An off-centre donor in a parabolic dot

The confinement has ω_x = 0.25, ω_y = 0.25 and ω_z = 0.1. In effective atomic units and without spin, H = ½p² + 0.03125(x − 1)² + 0.03125y² + 0.005z² − 1/r. Enclose E, the lowest level with even parity under y → −y and even parity under z → −z, in the 3D continuum.

Bounds, including intermediate ones, are rounded outwards (lower ones down, upper ones up), and each ε up to which W ≥ 0 is proved is rounded down. Gaps and percentages come from the printed numbers.

Expanded, H = H₀ − 1/r with H₀ = ½p² + 0.03125ρ² + 0.005z² − 0.0625x + 0.03125, where ρ² = x² + y². Its normal modes have Ω = 0.25 along x; Ω = 0.25 along y; Ω = 0.1 along z. So its spectrum in the sector starts at E₀ = 0.3.

Dropping the harmonic terms leaves the Coulomb level n = 1, so E ≥ −1/2. Giving 0.465p² to the attraction puts its level n = 1 at −0.5/0.93. Then H₀ − 0.465p² starts at 0.3·√0.07 ≥ 0.0793. Together, E ≥ −0.4584. From above, the trial function e^(−λr) with nℓ, abs(m) = 1s, 0 has ⟨H⟩ = 0.5λ² − λ + 0.03125 + 0.0675/λ², and λ = 1.1 gives E ≤ −0.4079.

To prove E ≥ ε, show that H − ε has no negative eigenvalue. For a share t of the kinetic energy, write H − ε = [t(p² + λ²)/2 − 1/r] + W. The bracket is diagonal in the Sturmians, which are Coulomb functions with the common exponent λ and ⟨1/r⟩ = 1. Its entries are tλn − 1, with n = radial nodes + ℓ + 1, so only the first few are negative. If W ≥ 0, then W ≥ WP(PWP)⁻¹PW for any projector P (Aronszajn), and with P on a few Sturmians that leaves a finite matrix. For one function φ, with w = ⟨s, Wφ⟩ on each Sturmian s, the determinant changes sign, so that one negative eigenvalue is lifted, if ⟨φ, Wφ⟩ + Σw²/(tλn − 1) < 0. Sturmians left out of a table have w = 0.

Take t = 0.776, λ = 1.2 and ε = −0.4175. Then H₀ − 0.388p² starts at 0.3·√0.224 ≥ 0.14198. That is at least ε + tλ²/2 = 0.14122, so W ≥ 0. For the single Sturmian φ with nℓ, abs(m) = 1s, 0,
  Wφ = [0.2688/r − 0.27125 + 0.03125ρ² + 0.005z² − 0.0625x]φ.
The table has each operator's element between s and φ at λ = 1. By scaling, w is their sum with the weights −0.27125/1.2 ≈ −0.22604, 0.03125/1.2³ ≈ 0.018084, 0.005/1.2³ ≈ 0.0028935 and −0.0625/1.2² ≈ −0.043403, plus 0.2688 for s = φ.
s (nℓ, abs(m)) | overlap | ρ² | z² | x | w | tλn − 1 | w²/(tλn − 1)
1s, 0 | 1 | 2 | 1 | 0 | 0.08182 | −0.0688 | −0.09730
2s, 0 | −√2/2 | −3√2 | −3√2/2 | 0 | 0.07697 | 0.8624 | 0.006870
2p, 1 | 0 | 0 | 0 | −√2 | 0.06138 | 0.8624 | 0.004369
3s, 0 | 0 | 2√3 | √3 | 0 | 0.06766 | 1.7936 | 0.002552
3p, 1 | 0 | 0 | 0 | √2/2 | −0.03069 | 1.7936 | 5.3e-4
3d, 0 | 0 | −√6 | √6 | 0 | −0.03721 | 1.7936 | 7.7e-4
4s, 0 | 0 | −1 | −1/2 | 0 | −0.01953 | 2.7248 | 1.4e-4
4d, 0 | 0 | 1 | −1 | 0 | 0.01519 | 2.7248 | 8.5e-5
The last column and ⟨φ, Wφ⟩ = 0.08182 add up to −1.6e-4 < 0. That lifts the bracket's only negative entry, so E ≥ −0.4175.

A mixture φ = Σ c·s does better, at t = 0.95, λ = 1 and ε = −0.417. Then H₀ − 0.475p² starts at 0.3·√0.05 ≥ 0.067082. That covers ε + tλ²/2 = 0.058. With ⟨X⟩ for ⟨s, Xφ⟩ at λ = 1,
  w = ⟨s, Wφ⟩ = 0.05·n·c − 0.05175⟨1⟩ + 0.03125⟨ρ²⟩ + 0.005⟨z²⟩ − 0.0625⟨x⟩.
s (nℓ, abs(m)) | c | ⟨1⟩ | ⟨ρ²⟩ | ⟨z²⟩ | ⟨x⟩ | w | tλn − 1 | w²/(tλn − 1)
1s, 0 | 20 | 18.586 | 31.515 | 15.757 | 1.4142 | 1.0134 | −0.05 | −20.540
2s, 0 | 2 | −10.142 | −56.853 | −28.426 | −3.0000 | −1.0064 | 0.9 | 1.1254
2p, 1 | −1 | −2.0000 | −12.000 | −3.0000 | −22.284 | 1.0063 | 0.9 | 1.1252
3s, 0 | 0 | −2.4495 | 30.090 | 15.045 | 2.4495 | 0.98921 | 1.85 | 0.52894
3p, 1 | 0 | 1.0000 | 18.000 | 4.5000 | 6.1421 | 0.14937 | 1.85 | 0.0121
3d, 2 | 0 | 0 | 0 | 0 | 3.0000 | −0.18750 | 1.85 | 0.0190
3d, 0 | 0 | 0 | −31.669 | 31.669 | −1.7321 | −0.72306 | 1.85 | 0.28260
4s, 0 | 0 | 0 | 5.4558 | 2.7279 | −0.70711 | 0.22833 | 2.8 | 0.0186
4p, 1 | 0 | 0 | −11.384 | −2.8460 | 3.1623 | −0.56762 | 2.8 | 0.115
4d, 2 | 0 | 0 | 0 | 0 | −1.22474 | 0.076546 | 2.8 | 0.00209
4d, 0 | 0 | 0 | 3.02944 | −3.02944 | 0.707107 | 0.035329 | 2.8 | 4.46e-4
4f, 1 | 0 | 0 | 6.1968 | −6.1968 | 0 | 0.16267 | 2.8 | 0.00945
5s, 0 | 0 | 0 | −6.3246 | −3.1623 | 0 | −0.21346 | 3.75 | 0.0122
5p, 1 | 0 | 0 | 2.6833 | 0.67082 | 0 | 0.087207 | 3.75 | 0.00203
5d, 0 | 0 | 0 | 5.2915 | −5.2915 | 0 | 0.13890 | 3.75 | 0.00514
5f, 1 | 0 | 0 | −2.1909 | 2.1909 | 0 | −0.057511 | 3.75 | 8.82e-4
Here Σ cw = 17.25 and the last column sums to −17.28. Their total is negative, so E ≥ −0.417.

Now P takes all Sturmians with n ≤ N. The upper bound is Rayleigh–Ritz's in the same shells, with its own λ, and both are checked in interval arithmetic.
N | functions | λ | t | lower | upper | gap/binding | seconds, given λ
1 | 1 | 1.2 | 0.776 | −0.4174 | −0.4079 | 0.013 | 0.02
2 | 3 | 1 | 0.957 | −0.41675 | −0.4145 | 0.0031 | 0.02
3 | 7 | 1.2 | 0.775 | −0.416349 | −0.41598 | 5.2e-4 | 0.02
5 | 22 | 1.2 | 0.7755 | −0.4162995 | −0.4162873 | 1.7e-5 | 0.04
7 | 50 | 1.5 | 0.5491 | −0.41629495 | −0.41629459 | 5.0e-7 | 0.06
The binding energy obeys 0.71629459 ≤ E₀ − E ≤ 0.71629495, and relative gaps use its lower end. The earlier lower bounds fall short of the best upper one by 12% (free atom), 5.9% (shared kinetic energy), 0.17% (one-function projection) and 0.098% (mixture). For a host like InP (mass 0.08, permittivity 12.5) the energy unit is 13.9 meV, so this level lies about 9.96 meV below E₀.

Perturbation theory from −1/2 adds 0.09875 at first order, and −0.01633 (ℓ = 0), −9/1024 (ℓ = 1) and −0.002297 (ℓ = 2) at second order. Its total, −0.4287, is below the best lower bound by 1.7% of the binding energy.

Keeping only the lowest angular momenta, at N = 5 and the same λ, with t searched afresh:
max ℓ | its weight in ψ at N = 7 (uncertified) | lower | upper
0 | 0.9916 | −0.41659 | −0.4108
1 | 0.0075 | −0.416380 | −0.41558
2 | 8.2e-4 | −0.4163016 | −0.416252
3 | 2.9e-5 | −0.4162999 | −0.416284

At N = 5 and λ = 1.2, a small t leaves more Sturmians with tλn < 1, and a large t makes W ≥ 0 fail sooner:
t | 1/(tλ) | W ≥ 0 is proved up to ε = | lower
0.08 | 10.4 | 0.2301 | none found
0.2 | 4.17 | 0.1243 | −0.41650
0.4 | 2.08 | −0.0557 | −0.416333
0.7755 | 1.07 | −0.41622 | −0.4162995
0.88 | 0.947 | −0.5297 | −0.530

The best Ritz function's moments (uncertified), with the first trial's in brackets, are ⟨1/r⟩ ≈ 1.08 (1.10), ⟨x²⟩ ≈ 0.789 (0.826), ⟨y²⟩ ≈ 0.750 (0.826), ⟨z²⟩ ≈ 0.852 (0.826) and ⟨x⟩ ≈ 0.150 (0).

Other levels, bounded the same way:
sector | level | lower | upper | level − E ≥ | ≤
even in y, odd in z | 1 | 0.08022 | 0.08023 | 0.49651 | 0.49653
odd in y, even in z | 1 | 0.17667 | 0.17671 | 0.59296 | 0.59301
odd in y, odd in z | 1 | 0.39516 | 0.39517 | 0.81145 | 0.81147

Varying the offset, which leaves E₀ the same:
offset | binding at least | at most
0.1 | 0.74267 | 0.74268
0.6 | 0.73333 | 0.73334
1 | 0.71629 | 0.71630
1.3 | 0.69798 | 0.69799